Weighted cluster bounds for the spinless t–V model on the trellis lattice at n = 1/2

Spinless fermions move on an infinite two-dimensional lattice with sites A and B in each cell. Each cell's bonds, with the far end's cell offset in brackets, are of three types:
  α (legs): A–A(1,0), B–B(1,0), with t = 1, V = 1
  β (rungs): A–B, with t = 0.5, V = 0.5
  γ (between ladders): B–A(0,1), B–A(1,1), with t = 1, V = 1
Each site has five bonds.

  H = Σ_bonds [−t T_ij + V q_i q_j],

with T_ij = c†_i c_j + h.c. and q_i = n_i − ½. There are n = 1/2 fermions per site, or 1 per cell, and e is the ground-state energy per site. How well do clusters of 2 to 14 sites bound e from below?

Bounds are rounded outwards (lower ones down, upper ones up). Unless stated otherwise, gaps and percentages come from the printed numbers.

Single bonds. First write H as a sum of two-site operators h.
  α, 2 per cell: h = −T_12 + q_1 q_2. With N = 0 to 2 fermions the lowest levels are 0.25, −1.25 and 0.25.
  β, 1 per cell: h = −0.5 T_12 + 0.5 q_1 q_2. The levels are 0.125, −0.625 and 0.125.
  γ, 2 per cell: the same h as α.
The minima add, so e ≥ [2 × (−1.25) − 0.625 + 2 × (−1.25)]/2 = −2.8125.

Upper bounds come from trial states. Uncorrelated sites, filled at random, have energy 0. A Hartree–Fock state with about equal densities on all sites gives e ≤ −0.8996. Separate strips holding 4/5 of the bonds, in matrix-product states of bond dimension 50, give e ≤ −0.8930. A gap is the distance from a lower bound to −0.8996, relative to the energy 0.8996 gained over the uncorrelated sites.

Anderson's clusters. Averaging a ground state over the lattice's symmetries keeps its energy and gives equivalent terms equal means. All sites are equivalent. So if a cluster operator h has the same total coefficient, for each type of term, as one cell of H − μ Σ q_i, then 2e = ⟨h⟩, which is at least the lowest level λ of h over all sectors of particle number. Each bound has its own best μ, and a cluster's means refer to a mixture of the lowest states of h with the right density. Several clusters (I, II, …) may share h, and then their λ add. In equal sharing, each of them counts once for every symmetric copy that it has per cell. The table gives the lower bound on e when each total is shared equally, and when the shares are optimized. Sites are named by position, so B10 is site B of cell (1,0).
row | sites | shape | bonds | largest sector | equal weights | optimized | gap | seconds
(a) | B00 A01 A11; A00 B00 A10 | triangle; path | 1α 2γ; 1α 1β | 3 | −1.8818 | −1.5006 | 67% | <0.1
(b) | A00 B00 B10 A11 | triangle, one dangling site | 1α 1β 2γ | 6 | −1.6267 | −1.4432 | 60% | <0.1
(c) | A00 B00 A01 B10 A11 | two triangles, one dangling site | 2α 1β 3γ | 10 | −1.3757 | −1.3231 | 47% | <0.1
(d) | B00 A01 B10 A11 B11 A21 | three triangles, one dangling site | 3α 1β 4γ | 20 | −1.2544 | −1.1248 | 25% | 0.1
(e) | B00 A01 A10 B10 A11 B20 A21 | four triangles, one dangling site | 4α 1β 5γ | 35 | −1.2220 | −1.0920 | 21% | 0.4
(f) | B00 A01 A10 B10 A11 B20 A21 A31 | five triangles, one dangling site | 5α 1β 6γ | 70 | −1.1989 | −1.0683 | 19% | 0.3
(g) | B00 A01 A10 B10 A11 B11 B20 A21 | four triangles, two dangling sites | 4α 2β 5γ | 70 | −1.2042 | −1.0774 | 20% | 0.3
(h) | B00 A01 A10 B10 A11 B20 A21 B30 A31 | six triangles, one dangling site | 6α 1β 7γ | 126 | −1.1940 | −1.0661 | 19% | 0.9
(i) | B00 A01 B10 A11 B11 B20 A21 B21 A31 | five triangles, 4-ring | 6α 2β 6γ | 126 | −1.1498 | −1.0413 | 16% | 0.4
(j) | B00 A01 B01 B10 A11 B11 A12 A21 B21 A22 | six triangles, two 4-rings | 6α 3β 8γ | 252 | −1.1424 | −1.0844 | 21% | 0.4
(k) | B00 A01 A10 B10 A11 B11 B20 A21 B21 A31 | five triangles, 4-ring, one dangling site | 6α 3β 6γ | 252 | −1.1947 | −1.0303 | 15% | 0.7
(l) | B00 A01 B01 B10 A11 B11 A12 B20 A21 B21 A22 A32 | eight triangles, two 4-rings | 8α 3β 10γ | 924 | −1.1113 | −1.0506 | 17% | 2
(m) | B00 A01 A10 B10 A11 B11 A20 B20 A21 B21 B30 A31 | six triangles, two 4-rings | 8α 4β 7γ | 924 | −1.2123 | −1.0138 | 13% | 2
(n) | B00 A01 B01 B10 A11 B11 A12 B20 A21 B21 A22 A31 B31 A32 | ten triangles, three 4-rings | 10α 4β 12γ | 3432 | −1.0859 | −1.0135 | 13% | 4
(o) | B00 A01 A10 B10 A11 B11 A20 B20 A21 B21 B30 A31 B31 A41 | seven triangles, three 4-rings | 10α 5β 8γ | 3432 | −1.2040 | −0.9979 | 11% | 11
With equal weights (k), (m) and (o) each lose to some smaller cluster. Optimized, (f) with 8 sites beats every equal-weight row. At equal size, optimized (k) beats (j), (m) beats (l) and (o) beats (n) despite having fewer bonds.

Number the sites as listed, from 1. Row (a) has bonds α 23, γ 12 13 in I and α 13, β 12 in II. Its optimized weights, at μ = 1.82, round to
  h on I = −1.29 T_23 − 2(T_12 + T_13)/2 + 1.72 q_2 q_3 + 2(q_1 q_2 + q_1 q_3)/2 − 0.63 q_1 − 3.01(q_2 + q_3)/2.
  h on II = −0.71 T_13 − 0.5 T_12 + 0.28 q_1 q_3 + 0.5 q_1 q_2.
With 0, 1, 2, … fermions the lowest levels are about 2.75, −2.038, −2.035, −0.89 on I; 0.19, −0.964, −0.964, 0.19 on II. The proved minima give e ≥ [−2.0383 − 0.9645]/2 = −1.5014. A separate certificate, not shown, has less rounded coefficients, and its own minima over all particle numbers give −1.5006.

Row (c) has bonds α 24 35, β 12, γ 23 25 45. Its optimized weights, at μ = 0.26, round to
  h = −1.43 T_24 − 0.57 T_35 − 0.5 T_12 − 0.9 T_23 − 0.32 T_25 − 0.78 T_45 + 1.46 q_2 q_4 + 0.54 q_3 q_5 + 0.5 q_1 q_2 + 0.74 q_2 q_3 + 1.11 q_2 q_5 + 0.15 q_4 q_5 + 0.03 q_1 − 0.27 q_2 + 0.01 q_3 − 0.11 q_4 − 0.18 q_5.
The levels are about 1.38, −2.25, −2.647, −2.646, −2.16, 0.86. The proved minimum gives e ≥ −2.6467/2 ≥ −1.3234. A separate certificate with less rounded coefficients gives −1.3231.

Row (d) has bonds α 13 24 46, β 45, γ 12 14 34 36. Its optimized weights, at μ = 0.25, round to
  h = −0.39 T_13 − 1.61(T_24 + T_46)/2 − 0.5 T_45 − 0.39(T_12 + T_36)/2 − 1.61(T_14 + T_34)/2 + 0.16 q_1 q_3 + 1.84(q_2 q_4 + q_4 q_6)/2 + 0.5 q_4 q_5 + 0.16(q_1 q_2 + q_3 q_6)/2 + 1.84(q_1 q_4 + q_3 q_4)/2 − 0.31(q_1 + q_3)/2 + 0.14(q_2 + q_6)/2 − 0.31 q_4 − 0.02 q_5.
The levels are about 1.37, −2.14, −2.246, −2.250, −2.249, −1.96, 0.87. The proved minimum gives e ≥ −2.2501/2 ≥ −1.1251. A separate certificate with less rounded coefficients gives −1.1248.

Row (i) has bonds α 13 24 36 47 58 79, β 45 78, γ 12 14 34 37 67 69. In its certificate, at μ = 0.8, h is the sum over rows of the coefficient times the average of the operators.
operators | equal share | mean at equal shares (uncertified) | optimized coefficient, rounded
T_ij on α bonds, total −2:
  T_13, T_36 | 1/3 | 0.44 | −0.55
  T_24, T_79 | 1/3 | 0.46 | −0.61
  T_47 | 1/6 | 0.45 | −0.7
  T_58 | 1/6 | 0.94 | −0.14
T_ij on γ bonds, total −2:
  T_12, T_69 | 1/3 | 0.62 | −0.33
  T_14, T_67 | 1/3 | 0.33 | −0.64
  T_34, T_37 | 1/3 | 0.28 | −1.03
q_i q_j on α bonds, total 2:
  q_1 q_3, q_3 q_6 | 1/3 | −0.08 | 0.68
  q_2 q_4, q_7 q_9 | 1/3 | −0.07 | 0.66
  q_4 q_7 | 1/6 | −0.07 | 0.68
  q_5 q_8 | 1/6 | −0.23 | −0.02
q_i q_j on γ bonds, total 2:
  q_1 q_2, q_6 q_9 | 1/3 | −0.11 | 0.12
  q_1 q_4, q_6 q_7 | 1/3 | −0.02 | 0.75
  q_3 q_4, q_3 q_7 | 1/3 | −0.04 | 1.13
q_i, total −1.6:
  q_1, q_6 | 2/9 | −0.11 | −0.39
  q_2, q_9 | 2/9 | 0.10 | −0.1
  q_3 | 1/9 | 0.14 | −0.28
  q_4, q_7 | 2/9 | −0.06 | −0.73
  q_5, q_8 | 2/9 | −0.01 | −0.1
The terms that leave no choice add −0.5(T_45 + T_78)/2 + 0.5(q_4 q_5 + q_7 q_8)/2.
The levels are about 1.92, −0.79, −1.63, −1.97, −2.082, −2.084, −2.065, −1.98, −1.28, 0.32. The proved minimum gives e ≥ −2.0837/2 ≥ −1.0419. A separate certificate with less rounded coefficients gives −1.0413. Equal weights let ⟨T_58⟩ exceed ⟨T_13⟩ by 0.50, and the optimum brings both to about 0.52.

Reweighting (i) gains 0.1085, or 43% of its gap at equal weights. By the unrounded bounds of separate runs, reweighting only T_ij gives 62% of that gain, only q_i q_j gives 48% and only q_i gives 21%. Reweighting all but T_ij gives 69%, all but q_i q_j gives 88% and all but q_i gives 79%.

The gap 0.1417 of (i) splits among the terms of H by the difference of their uncertified means:
term | coefficient per site | mean in the bound | in the best trial state | part of the gap
T_ij on α bonds | −1 | 0.5164 | 0.4645 | 0.052
T_ij on β bonds | −0.25 | 0.3529 | 0.1745 | 0.045
T_ij on γ bonds | −1 | 0.3002 | 0.3114 | −0.011
q_i q_j on α bonds | 1 | −0.0909 | −0.0540 | 0.037
q_i q_j on β bonds | 0.25 | −0.0571 | −0.0076 | 0.012
q_i q_j on γ bonds | 1 | −0.0313 | −0.0242 | 0.007

Result: −0.9979 ≤ e ≤ −0.8996, a gap of 11%. The lower bound comes from row (o), by a separate certificate that is not shown.